The one-dimensional soft-Coulomb model of [He–H–He]³⁺

Two electrons on a continuous line repel by w(r) = 1/√(r² + 1), in atomic units. Fixed nuclei of charges 2, 1 and 2 at x = −4, 0 and 4 attract each with v(x) = −2/√((x + 4)² + 1) − 1/√(x² + 1) − 2/√((x − 4)² + 1). E is the lowest singlet, and E′ the second singlet. Nuclear repulsion is not included.

Bounds, including those on v, orbital energies and Onsager's cost, are rounded outwards (lower ones down, upper ones up). Gaps come from the printed numbers.

Cutting the line at ±11 with Neumann conditions can only lower E, and v ≥ −0.507 outside. With one or two electrons out there, their repulsion dropped and the rest bounded as below, the energy is at least −2.004 − 0.507 = −2.511 or −2 × 0.507 = −1.014. So a lower bound for |x| < 11 holds on the whole line, up to −2.511.

At the nuclei, v(0) = −2/√17 − 1 − 2/√17 = −1.970 and v(4) = −2/√65 − 1/√17 − 2 = −2.491. Inside the cuts, orbitals 1 to 4 have energies of at least −2.004, −1.997, −1.678, −1.371. Dropping w gives E ≥ −2 × 2.004 = −4.008.

Onsager: w is positive definite, so the two electrons with countercharges 0.7, 0.3 and 0.7 at −4, 0 and 4 have energy ≥ 0, self-terms included. In place of their repulsion, v becomes −1.3/√((x + 4)² + 1) − 0.7/√(x² + 1) − 1.3/√((x − 4)² + 1), at a cost of ½(2 + 0.7² + 0.3² + 0.7²)w(0) + 0.42w(4) + 0.49w(8) ≤ 1.698. The new levels inside the cuts give E ≥ −2 × 1.279 − 1.698 = −4.256, worse than dropping w.

A preliminary trial state gives E ≤ −3.86. Bazley's inequality w ≥ P[P(w + c)⁻¹P]⁻¹P − c holds for any projection P and shift c > 0. If P keeps the orbital products with energy under the cutoff −3.86 + c, all others stay at or above −3.86, and a finite matrix gives the bound. For the orbitals (1,1) alone, ⟨w⟩ ≈ 0.430 would become 1/2.3615 − 0.15 ≈ 0.273 at c = 0.15. The cutoff −3.71 keeps (1,1), (1,2) and (2,2), where 1/(w + 0.15) ≈ [[2.361, 0, −1.138], [0, 1.225, 0], [−1.138, 0, 2.364]]. From unrounded entries and orbital energies, H becomes [[−3.6051, 0, 0.2655], [0, −3.3341, 0], [0.2655, 0, −3.5928]], which gives −3.865. The final trial state's main configurations in the first eight orbitals have these uncertified weights.
orbitals | energy | in that matrix's lowest state | in the final trial state
(1,1) | −2 × 2.004 = −4.008 | 0.5116 | 0.5088
(2,2) | −2 × 1.997 = −3.994 | 0.4884 | 0.4863
(1,3) | −2.004 − 1.678 = −3.682 | left out | 0.0042
(2,4) | −1.997 − 1.371 = −3.368 | left out | 0.0004
all others | – | under 0.0005 | 0.0003

Rayleigh–Ritz with walls at ±11 gives upper bounds, and gaps are relative to w's effect, 0.144.
c | cutoff | Neumann states | lower | upper | gap | time
0.15 | −3.71 | 3 | −3.8646 | −3.8613 | 2.3% | 20 ms
0.7 | −3.16 | 10 | −3.863796 | −3.863764 | 0.022% | 20 ms
1.5 | −2.36 | 27 | −3.8637863 | −3.8637839 | 0.0017% | 20 ms
Neumann cuts at ±5 give −4.146 inside and −3.970 outside, and walls there give −3.532. Neumann cuts at ±7 give −3.868 inside and −2.960 outside, and walls there give −3.860. Altogether −3.8637863 ≤ E ≤ −3.8637839.

The same method encloses the other state.
state | bound without w (inside the cuts) | main orbitals and weight | lower | upper | minus E
second singlet | −4.001 | (2,3), 71% | −3.4434843 | −3.4434829 | [0.4202996, 0.4203034]

Moving the three nuclei gives:
spacings | nuclear repulsion | that plus E | E′ − E
3, 3 | 4w(3) + 4w(6) = 1.9225 | [−2.27507, −2.27505] | [0.35877, 0.35879]
3.5, 3.5 | 4w(3.5) + 4w(7) = 1.6646 | [−2.33977, −2.33976] | [0.38595, 0.38597]
4, 4 | 4w(4) + 4w(8) = 1.46628144 | [−2.3975049, −2.3975024] | [0.4202996, 0.4203034]
4.5, 4.5 | 4w(4.5) + 4w(9) = 1.3094 | [−2.44855, −2.44854] | [0.45640, 0.45642]
5.5, 5.5 | 4w(5.5) + 4w(11) = 1.0777 | [−2.53140, −2.53139] | [0.52225, 0.52227]
The total falls at each step outwards.